Closed-form bounds for a C₁₈H₁₄ hydrocarbon with three hexagons in the Hubbard model

The molecule is C₁₈H₁₄, with the SMILES C=Cc1ccc(-c2cccc3ccccc23)cc1. Its 18 carbons, numbered in that order, have one π orbital each, and the 20 bonds are 1–2–…–16, 17–18, 3–18, 6–17, 7–16 and 11–16. The Hamiltonian is H = −t Σ hᵢⱼ + U Σ nᵢ↑nᵢ↓, where hᵢⱼ = Σσ (c†ᵢσ cⱼσ + h.c.) hops along a bond. Here t = 1 and U = 1, so energies are in units of t.

We bracket E₀, the lowest energy of this finite lattice model with 18 π electrons, from the bond graph and its spectrum. Working figures are rounded, while bounds come from interval arithmetic.

Bounds are rounded outwards (lower ones down, upper ones up), and working figures to the nearest. Gaps and percentages come from the printed bounds, and a percentage after “at least” is rounded down.

The graph is bipartite, with the nine atoms 1, 3, 5, 7, 9, 11, 13, 15 and 17 on one sublattice and nine on the other, so by Lieb's theorem the ground state has spin 0. Its adjacency matrix A has no zero eigenvalues, and the eigenvalues are ±x, where y = x² solves y⁹ − 20y⁸ + 163y⁷ − 707y⁶ + 1792y⁵ − 2743y⁴ + 2524y³ − 1334y² + 360y − 36 = 0. So x = 2.4199, 2.1396, 1.7321, 1.5139, 1.2007, 1 (twice), 0.7818 and 0.4708. Dropping the repulsion gives E₀ ≥ −2Σx ≥ −24.518.

At half filling the repulsion equals 0.5Σ(nᵢ − 1)². Give each atom all of its repulsion and half of each hop. Its d neighbours act as one orbital with hopping √d/2, so that star's lowest energy is 0.25 − √(0.0625 + d). With one of degree 1, 12 of degree 2 and five of degree 3, E₀ ≥ −0.7808 − 12×1.1862 − 5×1.5000 = −22.5152.

Langer and Mattis's bound splits H − 4.5 by spin, into two copies of Tσ + 0.25Σsᵢ(nᵢσ − ½), where Tσ is one spin's hopping and sᵢ = 2nᵢ,−σ − 1 = ±1 is conserved. With s the diagonal matrix of those signs, each is at least −½tr√(A² + 0.0625 − 0.25(As + sA)). Changing sign on one sublattice reverses only the last term, so by concavity it can be dropped:
E₀ ≥ 4.5 − tr√(A² + 0.0625) ≈ 4.5 − 2(2.4328 + 2.1542 + 1.7500 + 1.5344 + 1.2265 + 2×1.0308 + 0.8208 + 0.5331) = −20.5268, and the certified bound is E₀ ≥ −20.527.

From above, the free determinant has double occupancy 1/4 on each atom, so E₀ ≤ 4.5 − 2Σx ≤ −20.017.

The free determinant Φ can also be mixed with Σ(nᵢ↑ − ½)(nᵢ↓ − ½)Φ. Φ's bond orders pᵢⱼ = (sign A)ᵢⱼ are 0.906 (1–2), 0.414 (2–3), 0.600 (3–4), 0.694 (4–5), 0.603 (5–6), 0.393 (6–7), 0.664 (7–8), 0.509 (7–16), 0.620 (8–9), 0.714 (9–10), 0.551 (10–11), 0.555 (11–12), 0.523 (11–16), 0.723 (12–13), 0.606 (13–14), 0.718 (14–15) and 0.568 (15–16) up to symmetry. Before rounding, they have Σp⁴ = 3.502 over all pairs and Σp³ = 5.076 over bonds. By Wick's theorem the new state has norm² v = (18 + 2×3.502)/16 = 1.563, and lies (24.518 + 2×5.076)/(4v) = 5.545 above Φ. This two-state mixture has about −20.018 + 2.7725 − √(2.7725² + v), and gives E₀ ≤ −20.286.

With the two-state mixture, −20.527 ≤ E₀ ≤ −20.286, a gap of 1.2% of that state's binding energy from separate atoms. A matrix-product state of bond dimension 200 reaches −20.322, so at least 14% of that gap is on the upper side. Redoing the closed-form constructions at other U gives:

U | E₀ ≥ | ≤ free determinant | ≤ two-state mixture | gap to the best of these
0.25 | −23.425 | −23.392 | −23.409 | 0.068%
0.5 | −22.398 | −22.267 | −22.336 | 0.28%
2 | −17.434 | −15.517 | −16.478 | 5.8%
3 | −15.025 | −11.017 | −12.908 | 16%
4 | −13.121 | −6.517 | −9.462 | 39%